Freezing one spin at a time: a lower bound for an open chain of 7 sites in the Hubbard model

The seven sites have one orbital each, and the six bonds are 1–2–…–7. The Hamiltonian is H = −t Σ hᵢⱼ + U Σ nᵢ↑nᵢ↓, where hᵢⱼ = Σσ (c†ᵢσ cⱼσ + h.c.) hops along a bond. Here t = 1 and U = 3, so energies are in units of t.

We bound E₀, the lowest energy of this finite lattice model with six electrons, from below using only 7×7 matrices.

Bounds are rounded outwards (lower ones down, upper ones up), unless marked “about”. Gaps and percentages come from the printed numbers.

The one-electron levels are ±1.848, ±1.414, ±0.765 and 0, so six free electrons close a shell below a gap of 0.765. Minimizing the one-body part and the interaction separately gives about −8.05. From above, the best determinant found, which breaks spin symmetry with |n↑ − n↓| up to 0.72, gives −4.400 and a Lanczos vector of spin 0 over 1225 determinants gives E₀ ≤ −5.246, a correlation energy of 0.846.

Every multiplet has a state with three electrons of each spin. Write H = H↑ + H↓, where H↑ has the up spins' one-body terms and half of the interaction. The down electrons don't move in H↑ (a Falicov–Kimball model), so its minimum is found by freezing them on three sites, raising those by 1.5, and filling the lowest three levels. H↓ has the same minimum. There are 35 patterns, in 19 symmetry classes, and all were bounded in interval arithmetic in <0.01 s. These are the lowest eight and the highest two. A bond is cut if just one of its ends holds a frozen electron.

frozen on | equivalent patterns | bonds cut | moving electrons there | energy ≥
{1, 3, 7} | 2 | 4 | 0.48 | −2.8866
{1, 3, 5} | 2 | 5 | 0.55 | −2.8286
{1, 3, 4} | 2 | 3 | 0.52 | −2.7438
{1, 3, 6} | 2 | 5 | 0.57 | −2.7396
{1, 5, 6} | 2 | 3 | 0.55 | −2.7103
{1, 4, 7} | 1 | 4 | 0.61 | −2.6802
{2, 3, 5} | 2 | 4 | 0.61 | −2.6596
{1, 4, 6} | 2 | 5 | 0.55 | −2.6510
{3, 4, 5} | 1 | 2 | 0.89 | −2.4181
{2, 4, 6} | 1 | 6 | 0.73 | −2.4166

With {1, 3, 7} frozen, the filled levels are −1.615, −0.932 and −0.339, and the next is 0.906. Before rounding, the filled levels add up to the table's first energy, so E₀ ≥ 2×(−2.8866) = −5.7732. That closes 81% of the distance from −8.05 to the upper bound and leaves 62% of the correlation energy.

Nothing yet makes the frozen and the moving electrons share one density, as the two spins do at Sᶻ = 0 in any multiplet. Adding Σ wᵢ(nᵢ↑ − nᵢ↓) to H↑ and subtracting it from H↓ leaves H unchanged, and keeps the halves mirror images. A moving electron now pays wᵢ and a frozen one −wᵢ. The table gives mean densities per spin and site for the pattern above, each rounded on its own, and tuned values of w, with w₁ = 0.

equivalent sites | frozen | moving | trial state | w
1, 7 | 1 | 0.14 | 0.43 | 0
2, 6 | 0 | 0.71 | 0.45 | 0.12
3, 5 | 1/2 | 0.32 | 0.39 | 0.06
4 | 0 | 0.66 | 0.44 | 0.12

lowest patterns now | bonds cut | filled levels' sum ≥ | Σw over the pattern | energy ≥
{1, 3, 4} | 3 | −2.5270 | 0.18 | −2.7070
{1, 4, 6} | 5 | −2.4654 | 0.24 | −2.7054
{1, 3, 6} | 5 | −2.5243 | 0.18 | −2.7043
{2, 3, 5} | 4 | −2.4638 | 0.24 | −2.7038
{2, 4, 5} | 4 | −2.3997 | 0.3 | −2.6997
{1, 2, 4} | 3 | −2.4591 | 0.24 | −2.6991

So E₀ ≥ 2×(−2.7070) = −5.4140, and the gap shrinks by 68%, to 20% of the correlation energy. For other U and electron numbers N the same steps give:

U | N | a lowest pattern at w = 0 | bonds cut | E₀ ≥ | with tuned w | E₀ ≤ (determinant)
−4 | 6 | {2, 4, 6} | 6 | −16.185 | −15.868 | −14.841
0.5 | 6 | {1, 3, 7} | 4 | −7.529 | −7.445 | −7.400
2 | 6 | {1, 3, 7} | 4 | −6.331 | −6.054 | −5.456
4 | 6 | {1, 3, 7} | 4 | −5.348 | −4.958 | −3.660
8 | 6 | {1, 3, 7} | 4 | −4.372 | −4.014 | −2.435
16 | 6 | {1, 3, 7} | 4 | −3.667 | −3.450 | −1.995
3 | 2 | {1} | 1 | −3.645 | −3.446 | −3.305
3 | 4 | {1, 7} | 2 | −5.985 | −5.578 | −4.845
3 | 8 | {2, 3, 4, 6} | 4 | −2.774 | −2.414 | −1.400
3 | 10 | {2, 3, 4, 5, 6} | 2 | 3.015 | 3.422 | 4.155
3 | 12 | {1, 2, 3, 4, 5, 6} | 1 | 11.355 | 11.554 | 11.695